An image state above a dielectric film in a pressing field

A film of thickness d = 20 and permittivity 1.5 lies on a metal, so v = 0.05/z + 0.24Σ (−0.2)ⁿ⁻¹/(z + 20n) over n ≥ 1. In atomic units H = −½ d²/dz² + V on the continuum z > 0, with a hard wall at 0 and V = −v + 0.0002z. Enclose E, the third level.

Bounds are rounded outwards (lower ones down, upper ones up), and coefficients so as to raise the parabola. Gaps and percentages come from the printed numbers.

Near 0, v ≈ 0.05/z + 0.01094, and far out v ≈ 0.25/z − (10/3)/z². Since V ≥ −0.25/z, the Coulomb level with two nodes, n = 3, gives E ≥ −0.25²/(2·3²) = −1/288. V is concave in z², so it lies below the parabola −0.000748 + 0.000002714z² that touches at z = 49. Its frequency is ω = √0.000005428, so E ≤ −0.000748 + 5.5ω ≤ 0.012066.

Some values, each from the unrounded v:
z | z·v | V | parabola
1 | 0.0604 | −0.0602 | −7.45e-4
4 | 0.0862 | −0.0207 | −7.05e-4
10 | 0.122 | −0.0102 | −4.77e-4
20 | 0.156 | −0.00380 | 3.38e-4
30 | 0.176 | 1.27e-4 | 0.00169
40 | 0.189 | 0.00327 | 0.00359
70 | 0.211 | 0.0110 | 0.0126
100 | 0.221 | 0.0178 | 0.0264
200 | 0.234 | 0.0388 | 0.108

Temple's E ≥ ⟨H⟩ − variance/(ρ − ⟨H⟩) needs a floor ρ under all but three levels. Counting nodes in a staircase below V gives ρ = 0.01349.

Lehmann's and Ritz's bounds from z (1 + (α − 0.05)z)exp(−αz), with a geometric sequence of α chosen afresh in each row. The moments (uncertified) are Ritz's, and the variance is that of the mixture with the highest Temple bound. Gaps are relative to the last ⟨v⟩.
functions | first α | ratio | ⟨z⟩ | ⟨v⟩ | variance | lower | upper | gap/⟨v⟩ | seconds, given the α
3 | 0.076 | 1.3 | 54.4 | 0.00519 | 9.1e-6 | 0.0074 | 0.0106 | 0.56 | 0.03
4 | 0.1 | 1.2 | 48.4 | 0.00543 | 2.3e-6 | 0.00916 | 0.00979 | 0.11 | 0.03
5 | 0.08 | 1.2 | 44.3 | 0.00576 | 1.6e-6 | 0.00926 | 0.00958 | 0.056 | 0.03
7 | 0.09 | 1.2 | 44.1 | 0.00571 | 2.4e-7 | 0.009485 | 0.009515 | 0.0052 | 0.04
10 | 0.08 | 1.2 | 43.8 | 0.00573 | 1.4e-8 | 0.0094989 | 0.0095008 | 3.3e-4 | 0.05
14 | 0.06 | 1.2 | 43.7 | 0.00573 | 2.7e-9 | 0.00949983 | 0.00950037 | 9.4e-5 | 0.07
19 | 0.04 | 1.2 | 43.7 | 0.00573 | 7.5e-11 | 0.009500295 | 0.009500313 | 3.1e-6 | 0.09

So 0.009500295 ≤ E ≤ 0.009500313. Half of the variance comes from z < 45 with three functions, and from z < 55 with 19. Relative to ⟨v⟩, the earlier lower bound falls short of the best upper one by 226% (Coulomb).

Some low levels:
level | parabola | lower | upper
1 | −0.00144 | −0.0036739 | −0.0036738
2 | 0.006747 | 0.0043135 | 0.0043138
3 | 0.012066 | 0.0095002 | 0.0095004
4 | 0.016388 | 0.0136854 | 0.0136882